Certified correlations of the spin-(3/2, 1) Heisenberg bond-alternating chain with biquadratic exchange

Each cell n ∈ ℤ has spins aₙ and bₙ of lengths 3/2 and 1 (ħ = 1), and

H = Σₙ [aₙ·bₙ − bₙ·aₙ₊₁ + 0.1 (aₙ·bₙ)² − 0.1 (bₙ·aₙ₊₁)²].

Bound the mean of O = (aₙ·bₙ)², averaged over n, in every ground state, and then other correlations.

Bounds are rounded outwards (lower ones down, upper ones up). Widths come from the printed bounds.

The spectrum of O runs from 1 to 6.25. A matrix-product state of bond dimension χ = 48 has energy at most U = −3.2296 per cell. A ground state of H is a trial state for H + tΣₙO, so if that operator's energy is at least L(t), then t⟨O⟩ ≥ L(t) − U.

For t = 0.25, that operator is the sum of the translates of

K = a₂·b₂ − b₁·a₂ + 0.35 (a₂·b₂)² − 0.1 (b₁·a₂)².

For total spin 5/2, with b₁ + a₂ of length 3/2 or 5/2, the matrix is [[1087/400, 47√21/200], [47√21/200, −381/200]]. The sectors of K begin at 0.408 for total spin ½, −2.110 for 3/2, −2.144 for 5/2 and 0.5625 for 7/2. So ⟨O⟩ ≥ (−2.144 + 3.2296)/0.25 ≥ 4.342.

For t = −1, take

K = a₂·b₂ − b₁·a₂ − 0.9 (a₂·b₂)² − 0.1 (b₁·a₂)².

For total spin 3/2, with b₁ + a₂ of length ½, 3/2 or 5/2, the matrix is [[5/6, 91√2/120, −9√3/20], [91√2/120, −154/75, 213√6/200], [−9√3/20, 213√6/200, −207/25]]. The sectors of K begin at −6.829 for total spin ½, −9.348 for 3/2, −3.475 for 5/2 and −2.25 for 7/2. So ⟨O⟩ ≤ (−9.348 + 3.2296)/(−1) ≤ 6.119.

Averaged over translations, any state's density matrix on the consecutive sites b₁, a₂, b₂, a₃, b₃, a₄ (written b₁…a₄) has equal marginals on its first and last four spins. Minimizing the energy over all such matrices, at round values of t picked with hindsight from the optimization below, gives:

t | L(t) | ⟨O⟩
−0.5 | −6.092 | ≤ 5.725
−0.2 | −4.3522 | ≤ 5.613
−0.1 | −3.8002 | ≤ 5.706
0.1 | −2.7694 | ≥ 4.602
0.2 | −2.3033 | ≥ 4.631
0.5 | −1.432 | ≥ 3.595

With t optimized for each side, and shown rounded, the interval closes as follows. Each row rests on separate certificates, which are not printed. Widths are fractions of the operator's spectral range.

best cluster tried of each length, by L(0) | L(0) | best t (lower, upper) | ⟨O⟩ | width | time
b₁a₂b₂ | −3.404 | 0.241, −0.914 | 4.466 to 6.118 | 31% | 0.07 s
a₁…b₂ | −3.404 | 0.2625, −0.913 | 4.488 to 6.118 | 31% | 0.1 s
a₁…a₃ | −3.295 | 0.201, −0.284 | 4.569 to 5.716 | 22% | 0.3 s
b₁…a₄ | −3.271 | 0.1526, −0.2007 | 4.653 to 5.613 | 18% | 0.7 s

Without any U, b₁…a₄ allows 1 to 6.25; with U = −2.84999 (χ = 1), 3.229 to 6.214; with U = −3.134 (χ = 2), 4.194 to 5.914; with U = −3.209 (χ = 4), 4.531 to 5.703; with U = −3.2246 (χ = 8), 4.621 to 5.637.

The same method bounds other means. The last two columns, from the density matrix that gives L(0) and from the trial state, are uncertified.

operator | spectral range | proved on b₁…a₄ | width | at L(0) | trial state
aₙ·bₙ | 4 | −2.311 to −2.001 | 7.8% | −2.171 | −2.131
bₙ·aₙ₊₁ | 4 | 1.262 to 1.474 | 5.3% | 1.396 | 1.383
(aₙ·bₙ)² | 5.25 | 4.653 to 5.613 | 18% | 5.165 | 5.047
(bₙ·aₙ₊₁)² | 5.25 | 2.149 to 2.256 | 2.0% | 2.204 | 2.200
aₙ·aₙ₊₁ | 6 | −2.645 to −2.278 | 6.1% | −2.497 | −2.369
bₙ·bₙ₊₁ | 3 | −1.157 to −0.851 | 10% | −1.023 | −0.980
aₙ·bₙ₊₁ | 4 | 1.108 to 1.477 | 9.2% | 1.397 | 1.280
bₙ·aₙ₊₂ | 4 | −1.728 to −1.131 | 15% | −1.468 | −1.321
aₙ·aₙ₊₂ | 6 | 1.412 to 2.223 | 14% | 2.105 | 1.732

These averages over n have consequences. The spins aₙ and bₙ are entangled for at least some n, as −2.001 < −1.5, the limit for separable states. The spins aₙ and aₙ₊₁ are entangled for at least some n, as −2.278 < −2.25.